Bottom of the lowest band, from local energies, in a body-centred tetragonal lattice with space group I4/mmm

A particle in the infinite continuum has H = −∇² + V, where

V = −0.5 C₁ − 0.5 C₂
C₁ = cos x cos y
C₂ = cos x cos z + cos y cos z

The coordinates are the phases bᵢ·r of the conventional cell's reciprocal basis, so ∇² = ∂x² + ∂y² + 1.5∂z², with energies in units of ħ²b₁²/2m. Reciprocal vectors G = (h, j, l) have integer entries with h + j + l even, and |G|² = h² + j² + 1.5l². Bound the least energy E₀, which is measured from V's mean.

Bounds are rounded outwards (lower ones down, upper ones up). Percentages come from the printed numbers.

Term by term, V ≥ v = −(0.5×1 + 0.5×2) = −1.5. To improve on E₀ ≥ −1.5, write H = (∇ + ∇S)†·(∇ + ∇S) + ε, with S real and periodic. Here ε = V + ∇²S − |∇S|² is the local energy of exp(−S). The first term is nonnegative and annihilates exp(−S), so min ε ≤ E₀ ≤ max ε (Barta).

Build S from C₁ and C₂. Each symmetrized wave C below has −∇²C = tC, so its coefficient in ∇Cᵢ·∇Cⱼ is that in CᵢCⱼ times (tᵢ + tⱼ − t)/2.

wave | t | size at most
C₁ | 2 | 1
C₂ | 2.5 | 2
C₃ = cos 2x + cos 2y | 4 | 2
C₄ = cos 2z | 6 | 1
C₅ = cos 2x cos y cos z + cos x cos 2y cos z | 6.5 | 2
C₆ = cos 2x cos 2y | 8 | 1
C₇ = cos x cos y cos 2z | 8 | 1
C₈ = cos 2x cos 2z + cos 2y cos 2z | 10 | 2

C₁² = 1/4 + (1/4) C₃ + (1/4) C₆, so |∇C₁|² = 1/2 − (1/2) C₆
C₁C₂ = (1/2) C₂ + (1/2) C₅, so ∇C₁·∇C₂ = (1/2) C₂ − (1/2) C₅
C₂² = 1/2 + C₁ + (1/4) C₃ + (1/2) C₄ + C₇ + (1/4) C₈, so |∇C₂|² = 5/4 + (3/2) C₁ + (1/8) C₃ − (1/4) C₄ − (3/2) C₇ − (5/8) C₈

For S = s₁C₁ + s₂C₂, ε has mean −0.5 s₁² − 1.25 s₂², and its terms include C₁ times −0.5 − 2 s₁ − 1.5 s₂² and C₂ times −0.5 − 2.5 s₂ − s₁s₂.

The coefficients −0.25 and −0.2 would make ∇²S cancel V. Tuned for a term-by-term estimate, S = −0.28 C₁ − 0.22 C₂ gives
ε = −0.0997 − 0.0126 C₁ − 0.0116 C₂ − 0.00605 C₃ + 0.0121 C₄ + 0.0616 C₅ + 0.0392 C₆ + 0.0726 C₇ + 0.03025 C₈.
The waves add up to at most 0.3555 in size, so E₀ ≥ −0.456.

Tuned for the true minimum, S = −0.26 C₁ − 0.2 C₂ gives
ε = −0.0838 − 0.04 C₁ − 0.052 C₂ − 0.005 C₃ + 0.01 C₄ + 0.052 C₅ + 0.0338 C₆ + 0.06 C₇ + 0.025 C₈.
At (0, 0, π/2), ε ≈ −0.220, and subdivision proves −0.221 ≤ ε ≤ 0.03 everywhere.

Since min ε is concave in S, it can be maximized numerically, and then proved by subdivision. The listed waves join S in order of their terms' sizes in the last ε above. The shortfall is measured from the upper end of −0.100748 ≤ E₀ ≤ −0.100747, which Ritz's method and a Schur complement give in 855 fully symmetric functions (the ground state is positive, so it has that symmetry).

waves in S | rounded coefficients of C₁, C₂ | E₀ ≥ | relative shortfall | time
C₁ and C₂ | −0.27, −0.20 | −0.215 | 113% | 55 ms
+ C₅, C₇ | −0.25, −0.21 | −0.149 | 48% | 0.8 s
+ C₃, C₄, C₆, C₈ | −0.28, −0.22 | −0.117 | 16% | 2.4 s
+ 8 more from the previous row's ε | −0.28, −0.22 | −0.1027 | 1.9% | 0.6 s
+ 16 more from the previous row's ε | −0.28, −0.22 | −0.10098 | 0.23% | 0.8 s

The dual of the first row minimizes the energy over densities subject only to the uncertainty relation ⟨−∇²⟩ ≥ ⟨C₁⟩²/⟨1/2 − (1/2) C₆⟩ and those for other mixtures of C₁ and C₂. These means are uncertified:

mean of | relaxed density | ground state
C₁ | 0.30 | 0.16
C₂ | 0.58 | 0.28
−∇² | 0.23 | 0.12

Second-order perturbation theory gives −0.5²×(1/4)/2 − 0.5²×(1/2)/2.5 ≈ −0.08125, which is provably too high, by about 19% of |E₀|.